A spin-1 Coulomb problem with spin–orbit coupling along one axis, in a Zeeman field

In effective atomic units, H = ½p² + 0.4S_yp_z − 0.2S_z − 1/r, with spin-1 matrices S. Enclose E, the lowest level with L_z = m = 0 and even parity under z → −z combined with 2S_z² − 1, in the 3D continuum.

Bounds, including intermediate ones, are rounded outwards (lower ones down, upper ones up), and each ε up to which W ≥ 0 is proved is rounded down. Gaps and percentages come from the printed numbers.

Without the attraction, H₀ has the lowest band ½p² − √((0.4p_z)² + 0.2²). At its minimum the spin lies along the field, and the energy is E₀ = −0.2.

Absorbing the coupling into a matrix gauge field costs at most 0.16/2, so the diamagnetic inequality gives E ≥ −0.5 − 0.08 − 0.2 = −0.78. Giving 0.36p² to the attraction puts its lowest level in this sector, n = 1, at −0.5/0.72. Then the band of H₀ − 0.36p² starts at −0.4²/0.56 − 0.28·0.2²/0.32 ≥ −0.3208. Together, E ≥ −1.0153. From above, the trial function e^(−λr) with nℓ, spin = 1s, +1 has ⟨H⟩ = 0.5λ² − λ − 0.2, and λ = 1 gives E ≤ −0.7.

To prove E ≥ ε, show that H − ε has no negative eigenvalue. For a share t of the kinetic energy, write H − ε = [t(p² + λ²)/2 − 1/r] + W. The bracket is diagonal in the Sturmians, which are Coulomb functions with the common exponent λ and ⟨1/r⟩ = 1. Its entries are tλn − 1, with n = radial nodes + ℓ + 1, so only the first few are negative. If W ≥ 0, then W ≥ WP(PWP)⁻¹PW for any projector P (Aronszajn), and with P on a few Sturmians that leaves a finite matrix.

Now P takes all Sturmians with n ≤ N. The upper bound is Rayleigh–Ritz's in the same shells, with its own λ, and both are checked in interval arithmetic.
N | functions | λ | t | lower | upper | gap/binding | seconds, given λ
1 | 2 | 1.1 | 0.72 | −0.759 | −0.700 | 0.11 | 0.009
2 | 5 | 1.1 | 0.7 | −0.7342 | −0.7306 | 0.0068 | 0.009
3 | 10 | 1.1 | 0.7 | −0.733094 | −0.73289 | 3.8e-4 | 0.009
5 | 24 | 1.1 | 0.7 | −0.73303664 | −0.73303627 | 6.9e-7 | 0.01
The binding energy obeys 0.53303627 ≤ E₀ − E ≤ 0.53303664, and relative gaps use its lower end. The earlier lower bounds fall short of the best upper one by 8.8% (diamagnetic inequality) and 53% (shared kinetic energy).

At N = 3 and λ = 1.1, a small t leaves more Sturmians with tλn < 1, and a large t makes W ≥ 0 fail sooner:
t | 1/(tλ) | W ≥ 0 is proved up to ε = | lower
0.07 | 13.0 | −0.2424 | none found
0.2 | 4.55 | −0.3210 | none found
0.4 | 2.27 | −0.4504 | −0.73353
0.7 | 1.30 | −0.7277 | −0.733094
0.84 | 1.08 | −1.0282 | −1.029

The best Ritz function's moments (uncertified), with the first trial's in brackets, are ⟨1/r⟩ ≈ 1.02 (1.00), ⟨r⟩ ≈ 1.47 (1.50), ⟨S_yp_z⟩ ≈ −0.187 (0) and ⟨S_z⟩ ≈ 0.940 (1.00). The weights of ℓ = 0, 1 and 2 are 0.9508, 0.0464 and 0.0027, with the rest at higher ℓ.

Varying a factor on the coupling:
factor | E₀ | binding at least | at most
0.3 | −0.2 | 0.50263 | 0.50264
0.7 | −0.2 | 0.51510 | 0.51513
1 | −0.2 | 0.53303 | 0.53304
1.4 | −0.2206 | 0.55268 | 0.55269

The sector's lowest level of H + gS_z is concave in g, and its slope is the mean ⟨S_z⟩. So the chords between lower bounds at ±g and E ≤ −0.73303627 enclose that mean.
g | lower at g | lower at −g | mean ≥ | ≤
0.06 | −0.67738742 | −0.78990458 | 0.927 | 0.948
0.006 | −0.72740327 | −0.73868152 | 0.9388 | 0.9409
0.0006 | −0.73247277 | −0.73360062 | 0.9391 | 0.9406